Free energy of the spin-½ XXZ model on the bilayer trellis lattice at T = 6

The infinite bilayer trellis lattice has sites A, B, C and D in each cell (x,y). The bonds are A–A(1,0), A–B, A–C, A–C(−1,0), A–C(0,−1), B–B(1,0), B–D, B–D(−1,0), B–D(0,−1), C–C(1,0), C–D, D–D(1,0) and their translates, where a bare letter means cell 0. Each site has Pauli matrices X, Y, Z, and H is the sum of XᵢXⱼ + YᵢYⱼ + 2 ZᵢZⱼ over bonds. Bound f = −T ln tr e^(−H/T) per site.

Bounds are rounded outwards (lower ones down, upper ones up). Gaps and their scale Δ come from the printed numbers, and Δ is rounded up.

Cover the lattice with copies of a tile of N sites. The product of their Gibbs states gives Nf ≤ −T ln tr e^(−H_tile/T) + ⟨cut bonds⟩ (Gibbs–Bogoliubov).

The tile 1 = A, 2 = B, 3 = C, 4 = D has these levels, with Sᶻ = ΣZᵢ/2.
Sᶻ = 0: on ↑↑↓↓, ↑↓↑↓, ↑↓↓↑, ↓↑↑↓, ↓↑↓↑, ↓↓↑↑, [0, 0, 2, 2, 0, 0; 0, 0, 2, 2, 0, 0; 2, 2, −8, 0, 2, 2; 2, 2, 0, −8, 2, 2; 0, 0, 2, 2, 0, 0; 0, 0, 2, 2, 0, 0] gives −4 − 4√3, −8, 0 (×3), −4 + 4√3
Sᶻ = ±1: on ↑↑↑↓, ↑↑↓↑, ↑↓↑↑, ↓↑↑↑, [0, 2, 2, 0; 2, 0, 0, 2; 2, 0, 0, 2; 0, 2, 2, 0] gives −4, 0 (×2), 4
Sᶻ = ±2: 8
The trace is e^(1.82137) + e^(4/3) + 2e^(2/3) + 7 + e^(−0.4880) + 2e^(−2/3) + 2e^(−4/3) ≈ 23.037, and the cut bonds average zero, so f ≤ −4.7056.

These are the bounds from the most compact tiles found, with times that leave out that search.
N | bonds kept | f ≤ | time
4 | 4 of 12 | −4.7056 | 0.01 s
8 | 14 of 24 | −4.9644 | 0.03 s
12 | 24 of 36 | −5.0542 | 1 s

Now order the sites by y, then x, then letter. Give each a shield, a few earlier sites, and let h be its bonds to earlier sites. By strong subadditivity, f is at least the mean over sites of ⟨h⟩ − T[S(site and shield) − S(shield)]. Each term alone is at least −T ln λmax(R), where R is e^(−h/T) traced over the site.
A has the earlier neighbours C(−1,0), A(−1,0), C(0,−1), and R has eigenvalues 2.190 (×4), 2.636 (×2), 3.398 (×2). Its shield then grows by D(−1,0), C(1,−1).
B has the earlier neighbours A, D(−1,0), B(−1,0), D(0,−1), and R has eigenvalues 2.000 (×2), 2.287 (×3), 2.640 (×6), 2.893, 3.277 (×2), 4.551 (×2). Its shield then grows by D(1,−1).
C has the earlier neighbours A, C(−1,0), and R has eigenvalues 2.000, 2.287, 2.640 (×2). Its shield then grows by B, C(1,−1), D(−1,0).
D has the earlier neighbours C, B, D(−1,0), and R has eigenvalues 2.190 (×4), 2.636 (×2), 3.398 (×2). Its shield then grows by D(1,−1), D(2,−1).
So −(3/2) ln(3.398 × 4.551 × 2.640 × 3.398) gives f ≥ −7.40. The Markov entropy decomposition instead minimizes that mean over density matrices that agree wherever their images under H's symmetries overlap, with shields grown to k sites. Its gap to the best tiling's f ≤ −5.0542 is given relative to Δ = 1.55, the most that the best lower bound lets f lie below −T ln 2.
k | unknown averages | f ≥ | gap/Δ | time
2 | 73 | −5.9613 | 59% | 0.3 s
3 | 81 | −5.9509 | 58% | 0.3 s
4 | 186 | −5.9029 | 55% | 0.5 s
5 | 872 | −5.7023 | 42% | 5 s

These are some uncertified averages in the density matrices that attain those bounds.
average | k = 2 | k = 3 | k = 5
⟨XX⟩ on A, A(1,0) | −0.178 | −0.181 | −0.167
⟨ZZ⟩ on A, A(1,0) | −0.437 | −0.446 | −0.361
⟨XX⟩ on A, B | −0.222 | −0.212 | −0.202
⟨ZZ⟩ on A, B | −0.514 | −0.516 | −0.483
⟨XX⟩ on A, C | −0.132 | −0.124 | −0.116
⟨ZZ⟩ on A, C | −0.147 | −0.143 | −0.168
⟨XX⟩ on A, C(0,−1) | −0.222 | −0.220 | −0.203
⟨ZZ⟩ on A, C(0,−1) | −0.514 | −0.515 | −0.477
⟨ZZ⟩ on C(−1,0), C(0,−1) | 0.093 | 0.084 | 0.114

With translations as the only lattice symmetry, k = 4 gives −5.9685. For comparison, the high-temperature series −T ln 2 − 9T⁻¹ + 4T⁻² + 8T⁻³ is no bound. It is set beside the bounds on f here.
T | k = 4 ≥ | tiles ≤ | series
24 | −17.123 | −16.880 | −17.003
12 | −9.261 | −8.795 | −9.035
6 | −5.903 | −5.054 | −5.511
3 | −4.971 | −3.611 | −4.339
3/2 | −4.952 | −3.271 | −2.892